Raising a lower bound with batches of operators: the π electrons of uracil

Uracil (C₄H₄N₂O₂, SMILES O=c1cc[nH]c(=O)[nH]1, with its heavy atoms numbered from the left). Bond lengths in Å: O1–C2, C6–O7 1.21; C3–C4 1.34. We keep 10 electrons in 8 localized RHF/6-31G orbitals, and freeze the other 48. Filled in the mean field: 1 = p(N5), 2 = π(C6–O7), 3 = p(N8), 4 = π(O1–C2), 5 = π(C3–C4). Empty: 6 = π*(C3–C4), 7 = π*(C6–O7), 8 = π*(O1–C2).

Let a_p and b_p remove an up and a down electron from orbital p, and E_pq = a_p†a_q + b_p†b_q. Then H = Σ h_pq E_pq + ½ Σ (pq|rs) (E_pq E_rs − δ_qr E_ps) is defined by these rounded integrals, with h_pq = h_qp and (pq|rs) = (qp|rs) = (rs|pq). Any others are set to zero. That can drop small repulsion integrals, apart from their mean field, which we add to h. With that and the rounding, this H is only a model of the active space. Energies are in millihartree.
h11 = −2898, h22 = −2728, h33 = −3005, h44 = −2615, h55 = −2562, h66 = −2256, h77 = −2546, h88 = −2398, h12 = −99, h13 = −69, h14 = 23, h15 = −81, h16 = −56, h17 = −21, h18 = −21, h23 = −101, h24 = 6, h25 = 16, h26 = 18, h27 = −164, h28 = 15, h34 = −89, h35 = −64, h36 = 23, h37 = −4, h38 = −20, h45 = −108, h46 = −25, h47 = −15, h48 = 137, h56 = 13, h57 = 25, h58 = 89, h67 = 4, h68 = 47, h78 = 7
(11|11) = 585, (11|22) = 252, (11|33) = 227, (11|44) = 149, (11|55) = 256, (11|66) = 323, (11|77) = 335, (11|88) = 182, (22|22) = 617, (22|33) = 254, (22|44) = 131, (22|55) = 150, (22|66) = 161, (22|77) = 478, (22|88) = 156, (33|33) = 583, (33|44) = 251, (33|55) = 211, (33|66) = 202, (33|77) = 343, (33|88) = 329, (44|44) = 597, (44|55) = 218, (44|66) = 196, (44|77) = 160, (44|88) = 487, (55|55) = 440, (55|66) = 437, (55|77) = 189, (55|88) = 274, (66|66) = 485, (66|77) = 206, (66|88) = 242, (77|77) = 517, (77|88) = 200, (88|88) = 525
(16|16) = 43, (17|17) = 44, (27|27) = 129, (37|37) = 49, (38|38) = 41, (48|48) = 137, (56|56) = 122, (58|58) = 27
(11|16) = 89, (11|17) = −82, (11|18) = −27, (11|23) = 15, (11|27) = 48, (11|37) = 28, (11|46) = 18, (11|48) = −24, (11|56) = −54, (11|67) = −36, (22|13) = 17, (22|16) = 26, (22|17) = 54, (22|26) = −18, (22|27) = −113, (22|28) = −15, (22|37) = 57, (22|38) = 25, (22|48) = −16, (22|57) = −22, (33|12) = 14, (33|17) = 28, (33|27) = 50, (33|36) = −23, (33|37) = −86, (33|38) = 81, (33|45) = 15, (33|48) = −47, (33|58) = −26, (33|78) = −35, (44|16) = −12, (44|18) = 24, (44|27) = 17, (44|35) = 15, (44|37) = −27, (44|38) = −52, (44|45) = 17, (44|46) = −38, (44|47) = 15, (44|48) = 110, (44|56) = 35, (44|58) = −47, (44|68) = −13, (55|16) = −45, (55|17) = −18, (55|27) = 24, (55|34) = 12, (55|38) = −16, (55|46) = 14, (55|48) = −42, (55|56) = 25, (55|57) = 19, (55|58) = 40, (55|68) = 27, (66|15) = 18, (66|16) = −38, (66|17) = −34, (66|27) = 26, (66|36) = 14, (66|45) = −19, (66|46) = 23, (66|48) = −34, (66|56) = −31, (66|57) = 16, (66|58) = 45, (66|68) = 18, (77|12) = 17, (77|13) = 18, (77|16) = 38, (77|17) = 47, (77|23) = 17, (77|27) = 25, (77|37) = 48, (77|38) = 39, (77|48) = −25, (77|56) = −13, (77|57) = −25, (88|15) = −13, (88|16) = −14, (88|18) = 22, (88|27) = 25, (88|34) = 14, (88|35) = 19, (88|37) = −40, (88|38) = −46, (88|45) = 31, (88|46) = −22, (88|48) = −19, (88|56) = 48, (88|58) = −54
(12|27) = 25, (15|56) = −30, (16|17) = −20, (23|27) = 26, (34|48) = −26, (37|38) = −19, (45|48) = −16, (45|58) = −12, (46|48) = −16, (46|56) = −15, (48|68) = −13, (56|67) = 12, (56|68) = 26

E₀ is the lowest energy of this finite-basis H for 10 electrons with total spin 0. ⟨H⟩ is linear in the moments γ_pq = ⟨E_pq⟩ and Γ(pq|rs) = ⟨E_pq E_rs⟩ − δ_qr γ_ps, the spin-free one- and two-electron reduced density matrices (RDMs). As H is real, we can take the state to be real, with γ_pq = γ_qp and Γ(pq|rs) = Γ(rs|pq) = Γ(qp|sr). Minimizing ⟨H⟩ over all values of the moments that meet a chosen set of necessary conditions is a semidefinite program, and gives a lower bound (the variational 2-RDM method, or bootstrap).

Our operators are the excitations E_pq, the triplet excitations M_pq = √6 b_p†a_q, the singlet pairs S_pq = b_q a_p + b_p a_q, the triplet pairs T_pq = √6 a_q a_p, the hole pairs S† and T†, and c_p = √2 a_p and c†. The square roots only clear fractions. Averaging a state over all directions of its spin leaves γ and Γ unchanged, so we always do so, for trial states too. Then γ and Γ determine the averages of our operators' products.

The N-representability conditions that we impose are:
- Sum rules, two for the number of electrons and one for the total spin: Σ γ_pp = 10, Σ_r Γ(pq|rr) = 9γ_pq and Σ_r Γ(pr|rq) = −3γ_pq.
- Box bounds: 0 ≤ γ_pp ≤ 2, 0 ≤ Γ(pp|qq) ≤ 4, and any other γ is within ±1 and Γ within ±2.
- ⟨A†A⟩ ≥ 0 for each single operator A above.
- The square O†O has ⟨O†O⟩ ≥ 0 for every real combination O of the operators in a chosen basis, so that their moment matrix ⟨A†B⟩ is positive semidefinite. It has a block for each type of operator, and the constant 1 counts as type E. Complete blocks give the P (S, T), Q (S†, T†) and G (E, M) conditions.

This H is small enough to diagonalize, so we do that first. To make a trial state, we take the main kets of the exact lowest state, and optimize and round their amplitudes. This trial state, which we don't normalize, gives an upper bound. In its kets, pq creates the singlet pair a_p†b_q† + a_q†b_p†, and pp creates a_p†b_p†.
ψ = 200|11 22 33 44 55⟩ − 34|11 22 33 44 66⟩ − 30|11 22 33 55 88⟩ − 26|11 33 44 55 77⟩ − 8|11 22 33 48 55⟩ − 7|11 22 33 45 66⟩ − 7|11 22 44 55 77⟩ + 6|11 22 33 55 68⟩ − 6|11 22 44 55 88⟩ + 6|11 27 33 44 55⟩ − 6|22 33 44 55 66⟩ − 6|22 33 44 55 77⟩ − 5|11 22 33 44 56⟩ + 5|11 22 33 66 88⟩ + 4|11 33 44 66 77⟩ + 4|11 33 55 77 88⟩ + 3|11 22 33 44 58⟩ − 3|11 22 33 44 88⟩ + 3|11 22 33 46 55⟩ + 3|11 22 44 55 78⟩ + 3|22 33 44 55 67⟩ − 2|11 22 33 44 67⟩ + 2|11 22 33 44 68⟩ + 2|11 22 33 45 68⟩ − 2|11 22 33 55 66⟩ − 2|11 22 34 55 88⟩ − 2|11 23 44 55 77⟩ − 2|15 22 33 44 66⟩ + |11 22 33 48 56⟩ + |11 22 33 48 66⟩ − |11 22 33 55 78⟩ + |11 22 33 56 88⟩ − |11 22 33 58 66⟩ + |11 22 38 44 66⟩ + |11 22 44 66 77⟩ + |11 22 55 77 88⟩ − |11 33 44 55 67⟩ − |11 33 44 55 78⟩ + |11 33 45 66 77⟩ − |11 33 55 68 77⟩ − |12 33 44 55 77⟩ − |17 22 33 44 66⟩ + |22 33 44 66 77⟩
Its energy is U ≈ −16465.569, and its correlation energy, counted from its first ket, is 68. The orbitals hold 2.00, 1.97, 1.99, 1.95, 1.94, 0.07, 0.04 and 0.05 electrons, each rounded separately. By the gap we mean U minus the lower bound, and by a gain or loss a rise or fall of the lower bound. We also solve with complete blocks beforehand, and use that bound and E₀ to judge our progress and decide when to stop.

We start with these operators in the basis:
Complete blocks: S, S†, T, T†
The bound is then −16687.4.

For a large molecule, one solve for each operator is too slow, so here we add batches of up to 10. A candidate is an operator or small group that would give its block a negative eigenvalue at the minimizer, and its square is that of the lowest eigenvector. In each round we shortlist up to 80 candidates, by cheap estimates that use ψ. Choices are made before rounding, and ties or very near ties are broken arbitrarily. Gains, losses and computed bounds follow from the rounded gaps, so a very small gain or loss shows as zero. Moments, matrix entries, weights and other diagnostics are each rounded from unrounded values, so they can disagree in the last digits, or show as zero when small. Numbers are computed in floating point unless they are called proved. Proved bounds are rounded outwards, and the windows between them come from the printed numbers, as do percentages. By the minimizer we mean the optimal moments, taken near their analytic centre if they aren't unique.

If a square averages to −v at the minimizer, forcing it up to zero should raise the bound by about kv²/2, where k is its stiffness. A new operator often gains more than that, since it allows other squares too. One extra solve gives the stiffness of every square: 1/k = gᵀ(∇²Φ)⁻¹g, where g is the gradient of that average with respect to the independent moments, and Φ = −μ Σ log det is the interior-point solver's barrier, summed over the blocks and scalar inequalities, at the central path's point with μ = gap/200.

Candidates can overlap, if they push the minimizer the same way. With C_ij = g_iᵀ(∇²Φ)⁻¹g_j, the overlap of two is C_ij/√(C_ii C_jj), and a batch's joint estimate is the maximum of w·v − wᵀCw/2 over weights w ≥ 0. We fill batches in several ways: by violation per operator, by estimate per operator, by whatever adds most to the joint estimate per operator, and by estimate within each of the two most promising blocks, if that gives a full batch that is new. To offset the factors √6, we divide the violations in blocks M, T and T† by 3 before comparing them. We then solve again for each batch and keep the best. The gains of single candidates and pairs are shown only for comparison, and the pairs are mostly those with the lowest and highest overlaps.

The dual solution is a certificate: it writes ⟨H⟩ as the bound plus nonnegative terms, such as weighted squares. A term's slack is its value in ψ, so the slacks add up to the gap and show where the bound, or ψ, falls short. In a tight certificate, an operator's square can therefore have a large weight only if the operator nearly annihilates ψ. A certificate's split into squares isn't unique, so squares that we quote in different places can come from different splits.

Round 1. The gap is 221.8.
Slack in each block or other part of the certificate, leaving out any that rounds to zero: S 8, S† 116, T 12, T† 86.
The off-diagonal moments that lower the minimizer's energy most, relative to ψ, are Γ(56|88) = −0.74 (0.00 in ψ; coefficient 96 in ⟨H⟩, counting every term with this moment), Γ(37|88) = 0.69 (0.00 in ψ; coefficient −80 in ⟨H⟩) and Γ(17|66) = 0.70 (0.00 in ψ; coefficient −68 in ⟨H⟩).
The candidates in any of the batches:
add | lowest eigenvector of the enlarged matrix | eigenvalue −v | eigenvector's square in ψ | k | kv²/2 | gain
E17, E44, E66 | 0.7 E17 − 0.6 E66 + 0.4 E44 | −0.60 | 0.55 | 100 | 18 | 14.5
E56, E65, E77, E88 | 0.6 E77 − 0.5 E88 − 0.5 E56 − 0.4 E65 | −1.2 | 0.22 | 62 | 45 | 32.4
E56, E77, E88 | 0.6 E56 − 0.6 E77 + 0.6 E88 | −0.82 | 0.075 | 110 | 37 | 26.5
M24, M26, M28 | 0.7 M28 − 0.6 M24 + 0.5 M26 | −1.5 | 0.04 | 8.9 | 10 | 6.9
M47, M57, M67 | 0.6 M57 + 0.6 M67 + 0.5 M47 | −2.2 | 0.04 | 8.0 | 19 | 11.5
Some pairs of them:
one | other | overlap | gain from both
E17, E44, E66 | M24, M26, M28 | 0.00 | 19.5
E56, E65, E77, E88 | M47, M57, M67 | 0.34 | 35.5
E56, E77, E88 | M24, M26, M28 | 0.01 | 33.9
M24, M26, M28 | M47, M57, M67 | 0.46 | 12.3
The batches:
filled by | candidates | sum of estimates | joint estimate | gain
most violated | E56, E65, E77, E88; M47, M57, M67; E17, E44, E66 | 82 | 64 | 62.2
highest estimates | E56, E77, E88; M47, M57, M67; E17, E44, E66 | 74 | 59 | 57.5
best joint estimate | E56, E77, E88; E17, E44, E66; M24, M26, M28 | 65 | 64 | 60.1
We keep E17, E44, E56, E65, E66, E77, E88, M47, M57 and M67. The sum E44 + E88 counts the electrons in π(O1–C2) and π*(O1–C2) together, and that number fluctuates much less than its parts: its variance is 0.010 in ψ, against 0.10 for E44 alone. The new certificate has E44 in the square of E88 − 0.74 E66 + 0.68 E56 + 0.4 E44 + 0.34 E65 + …, with weight 23, and its cross terms with E44 supply 18 of the coefficient 70 of Γ(44|56) in ⟨H⟩.

Round 2. The gap is 159.6.
Terms with most slack, taking at most one from each block: the square of S44† − 0.82 S38† − 0.73 S16† + 0.64 S55† + … with weight 19 has 24; the square of T17† − 0.78 T38† − 0.73 T37† + 0.52 T57† + … with weight 9.0 has 18; the square of E88 − 0.7 E66 + 0.68 E56 − 0.65 E77 + … with weight 23 has 17.
Off the diagonal, the energy is lowered most by Γ(37|88) = 0.65 (0.00 in ψ; coefficient −80 in ⟨H⟩), Γ(16|77) = −0.55 (0.00 in ψ; coefficient 76 in ⟨H⟩) and Γ(38|77) = −0.47 (0.00 in ψ; coefficient 78 in ⟨H⟩).
The candidates in any of the batches:
add | eigenvector | −v | in ψ | k | kv²/2 | gain
1 | 0.5 E88 + 0.4 E44 − 0.3 E77 − 0.6 + … | −0.25 | 0.049 | 1700 | 53 | 38.6
E11 | 0.5 E44 − 0.5 E11 + 0.5 E88 − 0.3 E77 + … | −0.64 | 0.043 | 220 | 45 | 47.2
E16 | 0.7 E16 + 0.6 E77 − 0.4 E88 − 0.1 E44 + … | −0.55 | 0.12 | 150 | 23 | 21.7
E18 | 0.5 E88 + 0.4 E18 − 0.4 E77 + 0.4 E56 + … | −0.090 | 0.19 | 310 | 1.3 | 2.4
E22 | 0.5 E22 + 0.4 E77 − 0.4 E88 − 0.4 E44 + … | −0.85 | 0.13 | 120 | 43 | 41.3
E33 | 0.5 E88 − 0.4 E33 + 0.4 E44 − 0.4 E77 + … | −0.34 | 0.053 | 170 | 10 | 14.6
E37 | 0.7 E37 − 0.5 E88 + 0.4 E66 + 0.3 E77 + … | −0.56 | 0.16 | 91 | 14 | 17.7
E38 | 0.7 E38 + 0.6 E77 − 0.3 E66 − 0.2 E88 + … | −0.41 | 0.067 | 130 | 11 | 14.3
E55 | 0.5 E66 + 0.4 E55 − 0.4 E44 − 0.4 E17 + … | −0.33 | 0.030 | 260 | 14 | 16.1
E58 | 0.6 E58 − 0.5 E88 − 0.3 E56 + 0.3 E17 + … | −0.18 | 0.076 | 150 | 2.4 | 3.9
E61 | 0.7 E77 − 0.5 E88 + 0.4 E61 − 0.2 E56 + … | −0.28 | 0.50 | 260 | 10 | 12.4
E71 | 0.6 E17 − 0.6 E66 + 0.3 E77 + 0.2 E71 + … | −0.050 | 0.20 | 1000 | 1.3 | 2.2
E73 | 0.6 E88 − 0.5 E66 − 0.4 E73 − 0.3 E77 + … | −0.23 | 0.50 | 160 | 4.2 | 6.5
M17 | 0.6 M67 − 0.6 M17 − 0.5 M57 + 0.2 M47 | −0.46 | 0.045 | 27 | 2.9 | 3.1
M26, M28 | 0.7 M26 + 0.7 M28 − 0.06 M57 + … | −0.85 | 0.002 | 13 | 4.7 | 4.3
M38, M78 | 0.8 M38 + 0.6 M78 − 0.1 M67 − 0.04 M57 + … | −0.23 | 0.057 | 27 | 0.7 | 1.2
M42 | 0.7 M47 + 0.6 M42 + 0.4 M57 + 0.2 M67 | −0.65 | 0.053 | 11 | 2.3 | 2.1
M46 | 0.9 M47 − 0.5 M46 + 0.2 M67 + … | −0.21 | 0.011 | 25 | 0.6 | 0.8
M53 | 0.9 M57 − 0.4 M53 + 0.3 M47 + 0.04 M67 | −0.13 | 0.029 | 39 | 0.3 | 0.8
M77 | 0.9 M57 + 0.3 M77 − 0.2 M67 + 0.1 M47 | −0.13 | 0.006 | 79 | 0.7 | 1.3
M83 | 0.9 M57 − 0.3 M67 + 0.2 M83 + 0.1 M47 | −0.13 | 0.21 | 64 | 0.5 | 1.2
Some pairs of them:
one | other | overlap | gain from both
E11 | E73 | 0.10 | 52.0
E16 | E61 | 0.96 | 23.0
E33 | E38 | −0.29 | 32.4
E37 | E73 | 0.93 | 20.9
The batches:
filled by | candidates | sum of estimates | joint estimate | gain
most violated | E22; E11; E37; E16; E38; E33; E55; E61; 1; E73 | 227.2 | 147 | 127.6
highest estimates | 1; E11; E22; E16; E55; E37; E38; E61; E33; E73 | 227.2 | 147 | 127.6
best joint estimate | 1; E16; E11; E22; E38; E37; E55; E18; E71; E58 | 208.0 | 160 | 129.7
block M only | M17; M26, M28; M42; M77; M46; M83; M38, M78; M53 | 12.7 | 11 | 16.9
We keep the constant, E11, E16, E18, E22, E37, E38, E55, E58 and E71.

Round 3. The gap is 29.85.
Slack by part: single operators 0.7, E 3.5, S 9.2, S† 9.5, T 2.4, T† 4.6.
Terms with most slack: the square of S33† + 0.74 S11† + 0.57 S22† + 0.5 S44† + … with weight 33 has 3.5; the square of S88 + 0.99 S77 + 0.52 S66 − 0.37 S58 + … with weight 29 has 3.1.
Off the diagonal, the energy is lowered most by γ27 = 0.09 (0.05 in ψ; coefficient −328 in ⟨H⟩), Γ(22|27) = 0.11 (0.06 in ψ; coefficient −226 in ⟨H⟩), Γ(48|48) = −0.37 (−0.29 in ψ; coefficient 137 in ⟨H⟩) and Γ(27|27) = −0.33 (−0.25 in ψ; coefficient 129 in ⟨H⟩).
The candidates in any of the batches:
add | eigenvector | −v | in ψ | k | kv²/2 | gain
E24 | 0.6 E18 + 0.6 E24 − 0.4 E58 − 0.2 E17 + … | −0.018 | 0.014 | 220 | 0.04 | 0.15
E27 | 0.6 E27 − 0.4 E56 − 0.3 E44 + 0.3 E58 + … | −0.031 | 0.019 | 140 | 0.07 | 0.46
E42, E47, E87 | 0.6 E47 − 0.5 E87 + 0.3 E37 + 0.3 E42 + … | −0.063 | 0.022 | 200 | 0.40 | 0.84
E46 | 0.6 E46 − 0.4 E88 + 0.3 E37 − 0.3 E44 + … | −0.035 | 0.011 | 350 | 0.21 | 1.01
E47 | 0.7 E47 + 0.4 E58 − 0.3 E88 − 0.3 E56 + … | −0.030 | 0.0062 | 160 | 0.07 | 0.29
E48 | 0.6 E48 − 0.3 E66 + 0.3 E77 − 0.3 E55 + … | −0.056 | 0.021 | 290 | 0.45 | 1.23
E48, E84 | 0.7 E48 − 0.3 E66 − 0.3 E55 + 0.2 E77 + … | −0.11 | 0.012 | 190 | 1.1 | 2.88
E54 | 0.4 E54 − 0.4 E18 + 0.4 E17 − 0.4 E37 + … | −0.025 | 0.014 | 430 | 0.13 | 0.78
E57 | 0.6 E57 − 0.4 E58 − 0.3 E22 + 0.3 E66 + … | −0.022 | 0.0027 | 480 | 0.12 | 0.53
E61 | 0.8 E16 − 0.4 E17 + 0.2 E77 + 0.09 E61 + … | −0.014 | 0.015 | 2000 | 0.20 | 0.77
E64 | 0.8 E56 − 0.4 E58 + 0.2 E88 − 0.08 E64 + … | −0.012 | 0.012 | 2400 | 0.17 | 0.83
E67 | 0.7 E67 + 0.4 E58 − 0.4 E37 − 0.3 E17 + … | −0.031 | 0.024 | 190 | 0.09 | 0.24
E68 | 0.6 E68 − 0.5 E58 − 0.3 E77 − 0.2 E22 + … | −0.038 | 0.021 | 450 | 0.32 | 1.30
E78 | 0.6 E78 + 0.4 E56 + 0.4 E38 − 0.4 E16 + … | −0.032 | 0.025 | 230 | 0.12 | 0.33
E83 | 0.8 E38 + 0.4 E56 − 0.3 E17 + 0.08 E83 + … | −0.010 | 0.019 | 1300 | 0.07 | 0.39
E87 | 0.6 E87 − 0.6 E37 − 0.5 E56 − 0.2 E38 + … | −0.024 | 0.023 | 220 | 0.06 | 0.27
M22 | M22 + 0.1 M67 − 0.1 M57 − 0.07 M47 | −0.0035 | 0.0080 | 450 | <0.01 | 0.05
M27, M77 | 0.9 M77 − 0.4 M27 + 0.2 M47 + 0.2 M57 + … | −0.036 | 0.0073 | 160 | 0.10 | 0.61
M44, M48, M55 | 0.8 M44 + 0.6 M55 − 0.3 M48 − 0.1 M57 + … | −0.071 | 0.0038 | 190 | 0.48 | 1.19
M44, M48, M66 | 0.6 M66 + 0.6 M44 − 0.4 M48 − 0.3 M67 + … | −0.074 | 0.028 | 140 | 0.38 | 1.00
M56, M65, M88 | 0.7 M88 + 0.6 M56 + 0.2 M57 + 0.2 M47 + … | −0.077 | 0.016 | 93 | 0.28 | 1.01
M66 | 0.8 M66 − 0.6 M67 − 0.1 M57 − 0.1 M47 | −0.019 | 0.046 | 91 | 0.02 | 0.04
Some pairs of them:
one | other | overlap | gain from both
E27 | E57 | −0.05 | 1.08
E48, E84 | E64 | −0.18 | 3.84
E67 | E87 | 0.28 | 0.49
E68 | M56, M65, M88 | 0.50 | 1.89
The batches:
filled by | candidates | sum of estimates | joint estimate | gain
most violated | E48; E68; E46; E78; E27; E67; E47; E54; E87; E57 | 1.64 | 1.1 | 5.61
highest estimates | E48, E84; E68; E46; E61; E64; M44, M48, M55; E54 | 2.61 | 2.0 | 7.28
best joint estimate | E48, E84; E64; E61; M44, M48, M66; E78; E83; E24 | 2.08 | 2.4 | 5.94
block E only | E48, E84; E68; E46; E61; E64; E42, E47, E87; E54 | 2.53 | 2.0 | 7.21
block M only | M44, M48, M55; M56, M65, M88; M27, M77; M66; M22 | 0.88 | 0.74 | 4.67
We keep E46, E48, E54, E61, E64, E68, E84, M44, M48 and M55. To see why E48 and E84 go together, note that E48|11 22 33 55 88⟩ = E84|11 22 33 44 55⟩. These kets have amplitudes −30 and 200 in ψ, so they cancel in E48 + 0.15 E84. Its square averages to 0.0084 in ψ, against 0.051 for E48 alone. The new certificate has E84 in the square of E48 + 0.18 E84 + 0.12 E38 − 0.11 + …, with weight 92, and its cross terms with E84 supply 33 of the coefficient 137 of Γ(48|48) in ⟨H⟩.

Round 4. The gap is 22.57.
The candidates in any of the batches:
add | eigenvector | −v | in ψ | k | kv²/2 | gain
E13 | 0.7 E18 + 0.6 E13 + 0.2 E68 − 0.2 E56 + … | −0.016 | 0.0075 | 690 | 0.09 | 0.27
E24 | 0.7 E18 + 0.5 E24 − 0.3 E56 + 0.3 E16 + … | −0.023 | 0.011 | 210 | 0.06 | 0.07
E27 | 0.6 E27 − 0.5 E56 − 0.3 E44 + 0.3 E46 + … | −0.041 | 0.022 | 98 | 0.08 | 0.47
E28 | 0.7 E28 + 0.6 E56 + 0.2 E17 + 0.1 E38 + … | −0.019 | 0.0036 | 130 | 0.02 | 0.08
E34 | 0.5 E56 + 0.5 E34 − 0.3 E18 + 0.3 E58 + … | −0.012 | 0.0044 | 560 | 0.04 | 0.18
E35 | 0.7 E35 + 0.3 E88 − 0.3 E16 − 0.3 E46 + … | −0.018 | 0.0073 | 610 | 0.10 | 0.27
E36 | 0.7 E36 − 0.4 E48 + 0.3 E77 − 0.3 E44 + … | −0.020 | 0.0033 | 300 | 0.06 | 0.26
E47 | 0.6 E47 + 0.4 E37 + 0.4 E56 − 0.3 E46 + … | −0.018 | 0.0040 | 200 | 0.03 | 0.09
E53 | 0.6 E58 + 0.5 E53 + 0.5 E17 − 0.3 E68 + … | −0.022 | 0.020 | 580 | 0.14 | 0.39
E57 | 0.7 E57 + 0.4 E48 − 0.3 E18 + 0.3 E66 + … | −0.024 | 0.0087 | 210 | 0.06 | 0.26
E67 | 0.6 E67 − 0.4 E37 + 0.4 E58 − 0.3 E68 + … | −0.028 | 0.024 | 180 | 0.07 | 0.37
E73 | 0.8 E37 − 0.3 E16 − 0.3 E38 + 0.08 E73 + … | −0.010 | 0.013 | 1500 | 0.08 | 0.47
E78 | 0.5 E78 + 0.5 E56 + 0.4 E38 − 0.3 E16 + … | −0.026 | 0.021 | 270 | 0.09 | 0.30
E83 | 0.7 E38 − 0.4 E37 + 0.3 E56 + 0.08 E83 + … | −0.011 | 0.016 | 1800 | 0.11 | 0.46
E85 | 0.7 E58 + 0.3 E46 − 0.3 E56 + 0.07 E85 + … | −0.0081 | 0.013 | 3800 | 0.12 | 0.56
M22, M38, M86, M88 | 0.7 M88 − 0.5 M22 − 0.4 M55 + 0.3 M38 + … | −0.063 | 0.016 | 110 | 0.22 | 0.69
M33 | 0.7 M33 − 0.7 M55 + 0.2 M44 + 0.08 M57 + … | −0.018 | 0.0088 | 220 | 0.04 | 0.11
M56, M66, M77, M78 | 0.6 M77 − 0.6 M66 + 0.3 M67 − 0.3 M56 + … | −0.071 | 0.033 | 120 | 0.30 | 0.90
M66 | 0.7 M66 − 0.5 M67 + 0.4 M55 − 0.3 M48 + … | −0.032 | 0.039 | 140 | 0.07 | 0.25
M84 | 0.8 M48 + 0.4 M67 + 0.2 M47 − 0.2 M84 + … | −0.040 | 0.033 | 58 | 0.05 | 0.15
Some pairs of them:
one | other | overlap | gain from both
E28 | E35 | 0.01 | 0.38
E35 | E53 | 0.42 | 0.57
E57 | E67 | −0.17 | 0.74
E73 | E83 | 0.49 | 1.29
The batches:
filled by | candidates | sum of estimates | joint estimate | gain
most violated | E27; E67; E78; E57; E24; E53; E36; E28; E47; E35 | 0.71 | 0.69 | 2.75
highest estimates | E53; E85; E83; E35; E13; E78; E73; E27; E67; M66 | 0.95 | 0.71 | 3.62
best joint estimate | E53; E85; E27; E78; E36; E67; E57; E34; E13; E83 | 0.86 | 0.83 | 3.48
block E only | E53; E85; E83; E35; E13; E78; E73; E27; E67; E57 | 0.94 | 0.72 | 3.80
block M only | M56, M66, M77, M78; M22, M38, M86, M88; M84; M33 | 0.61 | 0.53 | 2.47
We keep E13, E27, E35, E53, E57, E67, E73, E78, E83 and E85.

Round 5. The gap is 18.77.
Slack by part: single operators 0.4, E 5.0, M 0.3, S 4.8, S† 4.7, T 1.1, T† 2.5.
Terms with most slack: the square of S33† + 0.8 S11† + 0.73 S22† + 0.47 S55† + … with weight 32 has 1.7; the square of S77 + 0.6 S88 + 0.31 S66 + 0.18 S37 + … with weight 40 has 1.5.
Off the diagonal, the energy is lowered most by γ27 = 0.09 (0.05 in ψ; coefficient −328 in ⟨H⟩), Γ(22|27) = 0.11 (0.06 in ψ; coefficient −226 in ⟨H⟩), Γ(27|27) = −0.31 (−0.25 in ψ; coefficient 129 in ⟨H⟩) and Γ(48|48) = −0.33 (−0.29 in ψ; coefficient 137 in ⟨H⟩).
The candidates in any of the batches:
add | eigenvector | −v | in ψ | k | kv²/2 | gain
E15 | 0.6 E15 + 0.5 E18 − 0.3 E78 − 0.2 E27 + … | −0.011 | 0.017 | 610 | 0.04 | 0.12
E24 | 0.5 E24 − 0.4 E58 + 0.3 E18 + 0.3 E16 + … | −0.021 | 0.017 | 150 | 0.03 | 0.08
E25 | 0.6 E25 + 0.5 E48 − 0.4 E38 + 0.2 E35 + … | −0.021 | 0.016 | 110 | 0.02 | 0.11
E26 | 0.6 E26 + 0.5 E48 + 0.4 E35 − 0.2 E38 + … | −0.021 | 0.0042 | 190 | 0.04 | 0.11
E28 | 0.8 E28 + 0.4 E56 − 0.3 E78 + 0.2 E58 + … | −0.034 | 0.0090 | 150 | 0.09 | 0.19
E34 | 0.6 E34 − 0.4 E16 + 0.3 E55 + 0.3 E66 + … | −0.014 | 0.0051 | 530 | 0.05 | 0.18
E36 | 0.8 E36 − 0.4 E48 + 0.3 E78 + 0.2 E38 + … | −0.022 | 0.0059 | 310 | 0.08 | 0.19
E47 | 0.7 E47 + 0.5 E37 − 0.4 E46 + 0.3 E56 + … | −0.024 | 0.0041 | 270 | 0.08 | 0.23
E51 | 0.6 E57 + 0.4 E67 − 0.4 E68 − 0.3 E51 + … | −0.0081 | 0.020 | 1200 | 0.04 | 0.14
E72 | 0.9 E27 + 0.2 E68 + 0.2 E56 + 0.2 E72 + … | −0.038 | 0.019 | 470 | 0.34 | 1.07
E76 | 0.6 E16 + 0.5 E76 + 0.3 E78 − 0.3 E18 + … | −0.014 | 0.018 | 380 | 0.04 | 0.28
E86 | 0.6 E27 + 0.4 E17 + 0.4 E86 + 0.3 E88 + … | −0.015 | 0.028 | 92 | 0.01 | 0.10
E87 | 0.6 E87 − 0.5 E57 + 0.3 E56 − 0.3 E37 + … | −0.012 | 0.018 | 480 | 0.03 | 0.11
M27, M77 | 0.9 M77 − 0.3 M27 + 0.2 M57 + 0.1 M47 + … | −0.029 | 0.0076 | 310 | 0.13 | 0.50
M33 | 0.7 M33 − 0.6 M55 + 0.3 M44 + 0.1 M67 + … | −0.013 | 0.011 | 270 | 0.02 | 0.06
M35 | 0.8 M44 + 0.4 M55 + 0.4 M35 − 0.3 M48 + … | −0.0075 | 0.0065 | 780 | 0.02 | 0.09
M54 | 0.7 M55 − 0.6 M44 − 0.3 M54 − 0.1 M67 + … | −0.017 | 0.0064 | 250 | 0.04 | 0.23
M66 | 0.7 M66 + 0.5 M55 − 0.4 M67 − 0.2 M47 + … | −0.029 | 0.031 | 190 | 0.08 | 0.25
M84 | 0.9 M48 − 0.3 M55 + 0.3 M67 − 0.2 M84 + … | −0.027 | 0.017 | 200 | 0.07 | 0.19
M86, M87, M88 | 0.9 M88 + 0.3 M86 + 0.2 M44 − 0.2 M87 + … | −0.043 | 0.024 | 290 | 0.27 | 0.56
Some pairs of them:
one | other | overlap | gain from both
E24 | E25 | 0.69 | 0.16
M33 | M54 | 0.53 | 0.29
M35 | M54 | −0.15 | 0.33
M35 | M86, M87, M88 | 0.03 | 0.63
The batches:
filled by | candidates | sum of estimates | joint estimate | gain
most violated | E72; E28; E47; E36; E25; E26; E24; E86; E34; E76 | 0.78 | 0.61 | 3.02
highest estimates | E72; M86, M87, M88; E28; M66; E36; E47; M84; E34 | 1.06 | 0.85 | 3.33
best joint estimate | E72; M86, M87, M88; E47; M27, M77; E87; E34; E51 | 0.94 | 1.0 | 2.73
block E only | E72; E28; E36; E47; E34; E26; E51; E15; E76; E87 | 0.83 | 0.68 | 3.03
block M only | M86, M87, M88; M66; M84; M27, M77; M54; M35; M33 | 0.63 | 0.45 | 2.40
We keep E28, E34, E36, E47, E72, M66, M84, M86, M87 and M88. Note that E27|11 33 44 55 77⟩ = E72|11 22 33 44 55⟩. These kets have amplitudes −26 and 200 in ψ, so they cancel in E27 + 0.13 E72. Its square averages to 0.0040 in ψ, against 0.036 for E27 alone. The new certificate has E72 in the square of E27 + 0.14 E72 + 0.13 E17 + 0.13 + …, with weight 137, and its cross terms with E72 supply 39 of the coefficient 129 of Γ(27|27) in ⟨H⟩.

Round 6. The gap is 15.44.
The candidates in any of the batches:
add | eigenvector | −v | in ψ | k | kv²/2 | gain
E12 | 0.6 E13 − 0.5 E12 + 0.3 E68 + 0.3 E18 + … | −0.0063 | 0.011 | 880 | 0.02 | 0.11
E15 | 0.6 E15 + 0.4 E18 − 0.4 E27 − 0.3 E34 + … | −0.010 | 0.0093 | 750 | 0.04 | 0.11
E23 | 0.5 E23 + 0.4 E58 + 0.4 E16 + 0.4 E28 + … | −0.0092 | 0.015 | 460 | 0.02 | 0.09
E25 | 0.5 E25 + 0.5 E48 − 0.4 E38 + 0.2 E17 + … | −0.013 | 0.012 | 160 | 0.01 | 0.05
E26 | 0.7 E28 + 0.6 E26 + 0.3 E35 + 0.2 E48 + … | −0.021 | 0.0018 | 300 | 0.07 | 0.11
E31 | 0.7 E31 − 0.5 E13 − 0.3 E35 − 0.2 E18 + … | −0.0086 | 0.0052 | 1400 | 0.05 | 0.20
E45 | 0.4 E37 − 0.4 E45 − 0.3 E16 − 0.3 E27 + … | −0.0062 | 0.011 | 930 | 0.02 | 0.11
E51 | 0.5 E57 + 0.4 E67 − 0.4 E51 − 0.3 E68 + … | −0.012 | 0.021 | 920 | 0.07 | 0.23
E76 | 0.7 E16 + 0.4 E76 + 0.2 E78 + 0.1 E56 + … | −0.015 | 0.018 | 510 | 0.06 | 0.23
E76, E86 | 0.7 E16 + 0.4 E76 + 0.3 E86 + 0.3 E88 + … | −0.023 | 0.020 | 480 | 0.13 | 0.78
E86 | 0.5 E16 + 0.4 E88 + 0.4 E86 + 0.3 E56 + … | −0.012 | 0.015 | 590 | 0.04 | 0.52
E87 | 0.5 E57 − 0.5 E87 + 0.4 E37 + 0.3 E67 + … | −0.012 | 0.017 | 540 | 0.04 | 0.13
M11 | 0.6 M11 + 0.6 M66 + 0.3 M55 − 0.2 M67 + … | −0.012 | 0.0093 | 600 | 0.04 | 0.30
M16 | 0.5 M66 + 0.5 M16 + 0.4 M55 − 0.3 M88 + … | −0.017 | 0.028 | 400 | 0.06 | 0.24
M18 | 0.6 M66 − 0.5 M18 − 0.3 M67 + 0.3 M48 + … | −0.022 | 0.018 | 120 | 0.03 | 0.07
M22 | 0.8 M22 − 0.4 M88 − 0.3 M66 + 0.2 M47 + … | −0.016 | 0.017 | 330 | 0.04 | 0.11
M33 | 0.7 M33 + 0.6 M88 + 0.3 M44 + 0.2 M86 + … | −0.016 | 0.012 | 620 | 0.08 | 0.36
M38 | 0.8 M88 + 0.4 M38 + 0.2 M86 − 0.2 M87 + … | −0.011 | 0.020 | 550 | 0.03 | 0.17
M54 | 0.7 M55 − 0.5 M44 − 0.3 M54 + 0.2 M47 + … | −0.019 | 0.0054 | 330 | 0.06 | 0.26
M56, M65 | 0.7 M56 − 0.5 M48 − 0.3 M47 − 0.3 M55 + … | −0.038 | 0.0088 | 90 | 0.06 | 0.20
M58 | 0.7 M55 + 0.5 M66 − 0.3 M48 − 0.3 M58 + … | −0.0069 | 0.0081 | 960 | 0.02 | 0.13
M68 | 0.7 M66 + 0.5 M68 − 0.3 M88 − 0.3 M67 + … | −0.030 | 0.024 | 350 | 0.16 | 0.50
M77 | 0.7 M77 − 0.4 M88 − 0.3 M55 − 0.3 M66 + … | −0.012 | 0.0078 | 260 | 0.02 | 0.20
Some pairs of them:
one | other | overlap | gain from both
E23 | E25 | 0.52 | 0.14
E26 | E76 | −0.12 | 0.43
E31 | M18 | 0.03 | 0.26
M33 | M38 | 0.47 | 0.44
The batches:
filled by | candidates | sum of estimates | joint estimate | gain
most violated | E26; E76; E25; E51; E86; E87; M68; E15; E23; E31 | 0.56 | 0.48 | 2.33
highest estimates | M68; M33; E51; E26; E76, E86; M54; M16; E31; M11 | 0.72 | 0.52 | 2.84
best joint estimate | M68; E51; E26; E76, E86; M33; M77; E15; M58; E87 | 0.63 | 0.59 | 2.67
block M only | M68; M33; M54; M16; M11; M22; M38; M56, M65; M18 | 0.56 | 0.35 | 2.31
block E only | E51; E26; E76, E86; E31; E87; E15; E23; E12; E45 | 0.46 | 0.35 | 2.19
We keep E26, E31, E51, E76, E86, M11, M16, M33, M54 and M68. Since E86 takes an electron from the nearly empty π*(C3–C4), it nearly annihilates ψ, and its square averages to only 0.067 there.

Round 7. The gap is 12.60.
Terms with most slack: the square of E77 − 0.87 E88 + 0.77 E22 − 0.81 + … with weight 66 has 1.6; the square of S11† + 0.8 S33† + 0.32 S22† + 0.32 S55† + … with weight 51 has 1.1.
The candidates in any of the batches:
add | eigenvector | −v | in ψ | k | kv²/2 | gain
E12 | 0.5 E12 + 0.3 E57 − 0.3 E13 − 0.3 E58 + … | −0.0052 | 0.0055 | 920 | 0.01 | 0.06
E14 | 0.6 E14 + 0.5 E34 − 0.2 E35 − 0.2 E36 + … | −0.0067 | 0.010 | 1100 | 0.02 | 0.09
E15 | 0.7 E15 + 0.3 E18 − 0.3 E34 − 0.2 E27 + … | −0.015 | 0.0062 | 1100 | 0.12 | 0.30
E21 | 0.6 E48 − 0.4 E21 − 0.4 E38 − 0.2 E47 + … | −0.0077 | 0.0085 | 550 | 0.02 | 0.08
E23 | 0.5 E58 + 0.5 E23 − 0.3 E48 + 0.3 E28 + … | −0.0095 | 0.011 | 430 | 0.02 | 0.06
E24 | 0.5 E24 − 0.4 E58 + 0.4 E18 − 0.4 E56 + … | −0.014 | 0.015 | 140 | 0.01 | 0.03
E25 | 0.7 E25 + 0.4 E48 − 0.4 E38 + 0.2 E78 + … | −0.025 | 0.020 | 150 | 0.05 | 0.13
E32 | 0.6 E32 − 0.3 E56 − 0.3 E31 + 0.3 E13 + … | −0.0049 | 0.0076 | 1100 | 0.01 | 0.06
E45 | 0.5 E16 + 0.4 E45 + 0.3 E86 − 0.3 E37 + … | −0.0074 | 0.020 | 840 | 0.02 | 0.07
E87 | 0.5 E87 − 0.4 E37 − 0.4 E57 − 0.2 E86 + … | −0.012 | 0.021 | 740 | 0.05 | 0.21
M13 | 0.7 M44 + 0.4 M55 + 0.3 M88 − 0.2 M13 + … | −0.0027 | 0.0027 | 2800 | 0.01 | 0.16
M15 | 0.7 M55 − 0.5 M11 + 0.4 M15 − 0.2 M48 + … | −0.0094 | 0.0040 | 690 | 0.03 | 0.13
M25 | 0.6 M48 − 0.5 M55 + 0.4 M25 + 0.3 M88 + … | −0.014 | 0.024 | 200 | 0.02 | 0.06
M31 | 0.8 M44 − 0.4 M48 − 0.3 M31 + 0.2 M66 + … | −0.0043 | 0.0035 | 1900 | 0.02 | 0.20
M35 | 0.8 M44 + 0.4 M35 + 0.3 M88 + 0.2 M66 + … | −0.0069 | 0.0054 | 980 | 0.02 | 0.13
M37 | 0.8 M33 + 0.4 M44 + 0.3 M37 − 0.2 M48 + … | −0.0053 | 0.0038 | 810 | 0.01 | 0.12
M41 | 0.6 M48 − 0.4 M44 + 0.4 M11 − 0.2 M41 + … | −0.0048 | 0.010 | 1200 | 0.01 | 0.10
M43 | 0.6 M33 − 0.5 M44 + 0.4 M48 + 0.2 M43 + … | −0.0055 | 0.0057 | 1200 | 0.02 | 0.09
M51 | 0.7 M11 − 0.6 M55 + 0.3 M48 + 0.2 M51 + … | −0.0089 | 0.0058 | 770 | 0.03 | 0.14
M56, M65 | 0.7 M56 − 0.5 M48 + 0.3 M88 − 0.2 M47 + … | −0.043 | 0.010 | 110 | 0.10 | 0.41
M56, M65, M77 | 0.6 M56 − 0.4 M77 − 0.4 M48 + 0.3 M88 + … | −0.054 | 0.010 | 140 | 0.20 | 0.54
Some pairs of them:
one | other | overlap | gain from both
E12 | E32 | −0.06 | 0.16
E21 | E24 | 0.62 | 0.10
E24 | E25 | 0.63 | 0.15
E45 | E87 | 0.05 | 0.29
The batches:
filled by | candidates | sum of estimates | joint estimate | gain
most violated | E25; E15; E24; E87; E23; E21; E45; M56, M65; E14 | 0.41 | 0.32 | 1.38
highest estimates | E15; M56, M65, M77; E87; E25; M15; M51; E14; E45 | 0.52 | 0.42 | 1.45
best joint estimate | E15; M56, M65, M77; E25; E87; M51; E32; M13; M37 | 0.48 | 0.44 | 1.50
block M only | M56, M65, M77; M15; M51; M35; M25; M43; M31; M41 | 0.35 | 0.30 | 1.27
block E only | E15; E87; E25; E14; E45; E23; E21; E24; E32; E12 | 0.33 | 0.24 | 1.17
We keep E15, E25, E32, E87, M13, M37, M51, M56, M65 and M77. Since E87 takes an electron from the nearly empty π*(C6–O7), it nearly annihilates ψ, and its square averages to only 0.040 there.

Round 8. The gap is 11.10.
Off the diagonal, the energy is lowered most by Γ(33|37) = 0.024 (0.001 in ψ; coefficient −172 in ⟨H⟩), Γ(11|17) = 0.025 (0.002 in ψ; coefficient −164 in ⟨H⟩) and Γ(33|38) = −0.025 (−0.002 in ψ; coefficient 162 in ⟨H⟩).
The candidates in any of the batches:
add | eigenvector | −v | in ψ | k | kv²/2 | gain
E12 | 0.5 E12 + 0.3 E31 − 0.3 E13 + 0.3 E38 + … | −0.0043 | 0.0077 | 1300 | 0.01 | 0.05
E14 | 0.6 E14 − 0.5 E15 + 0.3 E34 − 0.2 E16 + … | −0.0062 | 0.0080 | 1300 | 0.02 | 0.08
E21 | 0.5 E56 − 0.4 E38 + 0.4 E48 − 0.3 E21 + … | −0.0043 | 0.0090 | 1900 | 0.02 | 0.05
E23 | 0.4 E23 − 0.4 E32 − 0.4 E15 + 0.3 E28 + … | −0.0082 | 0.011 | 930 | 0.03 | 0.08
E24 | 0.4 E36 + 0.4 E68 − 0.3 E24 − 0.2 E18 + … | −0.0034 | 0.014 | 1500 | 0.01 | 0.02
E41 | 0.7 E56 − 0.3 E31 − 0.3 E41 + 0.2 E16 + … | −0.0033 | 0.0062 | 2200 | 0.01 | 0.04
E43 | 0.5 E34 + 0.3 E27 − 0.3 E56 − 0.3 E43 + … | −0.0032 | 0.0084 | 1400 | 0.01 | 0.04
E45 | 0.5 E45 + 0.4 E16 + 0.4 E86 − 0.2 E87 + … | −0.0094 | 0.021 | 560 | 0.02 | 0.06
E52 | 0.4 E32 − 0.3 E68 + 0.3 E52 − 0.3 E47 + … | −0.0045 | 0.020 | 1000 | 0.01 | 0.03
E75 | 0.6 E16 − 0.4 E48 + 0.3 E56 + 0.05 E75 + … | −0.0036 | 0.011 | 3200 | 0.02 | 0.09
M15 | 0.7 M55 + 0.4 M15 − 0.4 M11 − 0.3 M77 + … | −0.0053 | 0.0041 | 750 | 0.01 | 0.05
M17 | 0.6 M56 + 0.5 M17 + 0.5 M88 − 0.3 M77 + … | −0.015 | 0.011 | 210 | 0.02 | 0.09
M27 | 0.6 M55 − 0.4 M77 − 0.4 M56 + 0.3 M27 + … | −0.011 | 0.0069 | 170 | 0.01 | 0.02
M28 | 0.7 M28 + 0.5 M56 − 0.3 M66 − 0.2 M68 + … | −0.032 | 0.0074 | 66 | 0.03 | 0.04
M31 | 0.7 M44 − 0.4 M31 − 0.3 M48 + 0.3 M66 + … | −0.0047 | 0.0039 | 1100 | 0.01 | 0.12
M35 | 0.6 M44 + 0.4 M35 + 0.4 M88 − 0.3 M33 + … | −0.0048 | 0.0053 | 940 | 0.01 | 0.08
M38 | 0.5 M88 + 0.4 M48 + 0.4 M38 − 0.3 M56 + … | −0.0068 | 0.0093 | 670 | 0.02 | 0.06
M41 | 0.7 M44 − 0.5 M48 − 0.3 M56 + 0.1 M41 + … | −0.0033 | 0.0091 | 2100 | 0.01 | 0.05
M43 | 0.6 M33 − 0.5 M44 + 0.5 M48 + 0.2 M43 + … | −0.0040 | 0.0053 | 1800 | 0.01 | 0.07
M58 | 0.5 M55 − 0.4 M88 − 0.4 M56 − 0.2 M58 + … | −0.0032 | 0.0095 | 1500 | 0.01 | 0.04
M64 | 0.7 M48 + 0.4 M56 + 0.2 M57 + 0.05 M64 + … | −0.0092 | 0.016 | 550 | 0.02 | 0.07
M76 | 0.6 M77 − 0.5 M44 − 0.3 M88 − 0.2 M76 + … | −0.0069 | 0.016 | 480 | 0.01 | 0.09
Some pairs of them:
one | other | overlap | gain from both
E12 | M28 | 0.07 | 0.09
E41 | E43 | −0.07 | 0.09
E41 | E45 | 0.33 | 0.09
M38 | M76 | 0.33 | 0.14
The batches:
filled by | candidates | sum of estimates | joint estimate | gain
most violated | M28; E45; E23; E14; M17; E52; E21; E12; E75; M27 | 0.19 | 0.16 | 0.61
highest estimates | M28; E23; E14; E45; M17; M64; E75; E21; M38; M43 | 0.21 | 0.18 | 0.65
best joint estimate | M28; E23; E14; M64; M17; E45; M43; E75; E12; M58 | 0.19 | 0.19 | 0.67
block E only | E23; E14; E45; E75; E21; E12; E41; E52; E24; E43 | 0.16 | 0.12 | 0.60
block M only | M28; M17; M64; M38; M43; M31; M76; M41; M35; M15 | 0.15 | 0.11 | 0.64
We keep E12, E14, E23, E45, E75, M17, M28, M43, M58 and M64.

With 80 operators added, the bound is −16476.00 and the gap is 10.43. We stop here to keep the program small.

Gains from completing one block: E → 0.41; M → 1.41.
Completing every block, which gives all of P, Q and G, would leave a gap of 8.75. Adding the T1 and T2 conditions as well, ⟨O†O + OO†⟩ ≥ 0 for every cubic O, would leave 1.751.

The sum-of-squares certificate for the conditions that we chose, rounded to rational numbers and verified in exact arithmetic, proves E₀ ≥ −16476.01. These are some of its main squares:
weight | operator | slack
171 | E27 + 0.19 E17 + 0.17 E37 + 0.54 + … | 0.2
157 | E66 + 0.9 E55 + 0.51 E11 − 3.27 + … | 0.6
114 | S22† − 0.67 S27† + 0.12 S77† + 0.1 S37† + … | 0.1
109 | E56 + 0.35 E88 + 0.28 E44 − 0.35 + … | 0.4
75 | S44† + 0.18 S45† − 0.17 S38† + 0.16 S88† + … | 0.2
57 | S55† − 0.28 S16† + 0.22 S56† + 0.18 S66† + … | 0.4
The sum E55 + E66 counts the electrons in π(C3–C4) and π*(C3–C4) together, and that number fluctuates much less than its parts: its variance is 0.010 in ψ, against 0.12 for E66 alone.

With the trial state, we have proved −16476.01 ≤ E₀ ≤ −16465.56, a window of 10.45, or 15% of ψ's correlation energy. Our earlier diagonalization gave E₀ ≈ −16467.12, so the lower bound is off by 8.89 and the upper by 1.56.